3-state Potts model on the body-centred tetragonal lattice, with J₁, J₂ and J₃

The infinite body-centred tetragonal lattice consists of the integer points (x, y, z) with all three coordinates even or all odd, with metric R² = x² + y² + 3z². Each site has one of 3 colours s, and H = Σ J δ(sᵢ, sⱼ), counting each pair once, with couplings labelled by symmetry class.

class | R² | example | pairs per site
1 | 4 | (0,0,0) to (2,0,0) | 2
2 | 5 | (0,0,0) to (1,1,1) | 4
3 | 8 | (0,0,0) to (2,2,0) | 2

Bound the ground-state energy per site, E₀, for (J₁, J₂, J₃) = (3, −1, 2), (3, 1, 2), (4, 2, 1) and (3, −1, 1).

With spatial averages P = ⟨δ(sᵢ, sⱼ)⟩, the energy per site is E = 2J₁P₁ + 4J₂P₂ + 2J₃P₃. An inequality that holds in every state of a small cluster can be averaged over all the cluster's symmetry images. That makes it a linear constraint on these moments in any configuration, periodic or not. Below, a, b, c, … are the values on a cluster's sites, in order, and brackets give the classes of their pairs. Each step adds a constraint that the last optimum violates, and minimizes E again. The steps were picked from a wider search, with the final certificate known.

For (3, −1, 2), E = 6P₁ − 4P₂ + 4P₃. Term by term, E ≥ −4 at the moments (P₁, P₂, P₃) = (0, 1, 0).
On the triangle a (0,0,0), b (2,2,0), c (1,1,1) [ac, bc in class 2; ab in 3], weights 1, 1, −1 give ⟨Σ N²⟩ = 3 − 4P₂ + 2P₃ ≥ 1, or L₁ = 1 − 2P₂ + P₃ ≥ 0. Here N is the total weight of the sites of one colour, and 3 integers with a given sum have the least Σ N² when as equal as possible. It was −1 at the last optimum; now linear programming gives E ≥ −2 at (0, 1/2, 0).
On the square a (0,0,0), b (2,0,0), c (0,2,0), d (2,2,0) [ab, ac, bd, cd in 1; ad, bc in 3], unit weights give ⟨Σ N²⟩ = 4 + 8P₁ + 4P₃ ≥ 4+1+1, or L₂ = −1 + 4P₁ + 2P₃ ≥ 0. It was −1; now E ≥ −1 at (0, 3/4, 1/2).
On the tetrahedron a (0,0,0), b (2,0,0), c (0,2,0), d (1,1,1) [ab, ac in 1; ad, bd, cd in 2; bc in 3], weights 1, 1, 1, −1 give ⟨Σ N²⟩ = 4 + 4P₁ − 6P₂ + 2P₃ ≥ 1+1, or L₃ = 1 + 2P₁ − 3P₂ + P₃ ≥ 0. It was −3/4; now E ≥ −1/2 at (1/4, 1/2, 0).
The certificate is E + 1/2 = L₁ + (7/6)L₂ + (2/3)L₃, in which no term is negative. From above, a search of periodic cells suggests colour 1 where 5x − y ≡ 0, 2, 6, 20 mod 24; colour 2 for 12, 16, 18, 22; otherwise colour 3 (12-site cell). Per cell 6 of 24, 24 of 48 and 0 of 24 pairs are alike, which matches the optimum, so E₀ = −1/2.
Relative to the ordering energy (a uniformly random configuration’s energy minus this one’s), 2 + 1/2 = 5/2, the gap went 140%, 60%, 20%, 0, and dropping one constraint reopens it to 33% (L₂) or 20% (L₃). Dropping just L₁ costs nothing. For general couplings the multipliers are 2J₃ − J₁ on L₁, (J₁ + 4J₂ + 4J₃)/6 on L₂ and (2J₁ − 4J₂ − 4J₃)/3 on L₃. Varying J₃ alone, the proof holds for 3/2 ≤ J₃ ≤ 5/2. Below 3/2 the structure is beaten by colour 1 where x − y ≡ 0 mod 3; colour 2 for 1; otherwise colour 3 (3-site cell), with moments (0, 1/2, 1/2).

For (3, 1, 2), E = 6P₁ + 4P₂ + 4P₃. With L₁ to L₃, E ≥ 3/2 at (1/4, 0, 0).
On the sites of L₃, unit weights give ⟨Σ N²⟩ = 4 + 4P₁ + 6P₂ + 2P₃ ≥ 4+1+1, or L₄ = −1 + 2P₁ + 3P₂ + P₃ ≥ 0. It was −1/2; now E ≥ 13/6 at (1/4, 1/6, 0).
On a (0,0,0), b (2,0,0), c (0,2,0), d (2,2,0), e (1,1,1) [ab, ac, bd, cd in 1; ae, be, ce, de in 2; ad, bc in 3], unit weights give ⟨Σ N²⟩ = 5 + 8P₁ + 8P₂ + 4P₃ ≥ 4+4+1, or L₅ = −1 + 2P₁ + 2P₂ + P₃ ≥ 0. It was −1/6; now E ≥ 5/2 at (1/4, 1/4, 0).
The certificate is E − 5/2 = (1/2)L₂ + 2L₅ + P₃. Take colour 1 where 3x − y ≡ 0, 2 mod 12; colour 2 for 8, 10; otherwise colour 3 (6-site cell). Per cell 3 of 12, 6 of 24 and 0 of 12 pairs are alike, which matches the optimum, so E₀ = 5/2.
Relative to the ordering energy, 14/3 − 5/2 = 13/6, the gap went 46%, 15%, 0, and dropping one constraint reopens it to 14% (L₂) or 15% (L₅). The simpler choice of colour 1 where y ≡ 0 mod 3; colour 2 for 1; otherwise colour 3 (3-site cell) has moments (1/2, 0, 0), so the certificate's nonzero term is L₂ = 1, and it lies (1/2)·1 = 1/2 above the lower bound.

For (4, 2, 1), E = 8P₁ + 8P₂ + 2P₃. With L₁ to L₅, E ≥ 2 at (0, 0, 1).
On the tetrahedron a (0,0,0), b (2,0,0), c (1,−1,1), d (1,1,1) [ab, cd in 1; ac, ad, bc, bd in 2], unit weights give ⟨Σ N²⟩ = 4 + 4P₁ + 8P₂ ≥ 4+1+1, or L₆ = −1 + 2P₁ + 4P₂ ≥ 0. It was −1; now E ≥ 3 at (0, 1/4, 1/2).
The certificate is E − 3 = 2L₅ + L₆ + 2P₁. Take colour 1 where x + y + z ≡ 0 mod 3; colour 2 for 2; otherwise colour 3 (3-site cell). Per cell 0 of 6, 3 of 12 and 3 of 6 pairs are alike, which matches the optimum, so E₀ = 3.
Relative to the ordering energy, 6 − 3 = 3, the gap went 33%, 0, and dropping one constraint reopens it to 33% (L₆). Dropping just L₅ costs nothing. As P₃ = 1/2 + L₅ − (1/2)L₆ − P₁, any configuration within ε of E₀ has 1/2 − (1/2)ε ≤ P₃ ≤ 1/2 + (1/2)ε.

For (3, −1, 1), E = 6P₁ − 4P₂ + 2P₃. With L₁ to L₆, E ≥ −1 at (0, 1/2, 1/2).
The certificate is E + 1 = (1/3)L₂ + (4/3)L₃ + 2P₁. Take colour 1 where x − y ≡ 0 mod 3; colour 2 for 1; otherwise colour 3 (3-site cell). Per cell 0 of 6, 6 of 12 and 3 of 6 pairs are alike, which matches the optimum, so E₀ = −1.
Relative to the ordering energy, 4/3 + 1 = 7/3, dropping one constraint reopens the gap to 8.6% (L₂) or 43% (L₃). For general couplings the multipliers are (2J₂ + 3J₃)/3 on L₂, −4J₂/3 on L₃ and 2J₁ − 4J₃ on P₁. Varying J₂ alone, the proof holds for −3/2 ≤ J₂ ≤ 0. Above 0 the structure is beaten by colour 1 where x + y + z ≡ 0 mod 3; colour 2 for 2; otherwise colour 3 (3-site cell), with moments (0, 1/4, 1/2).

The searches whose results were kept took 0.6 s.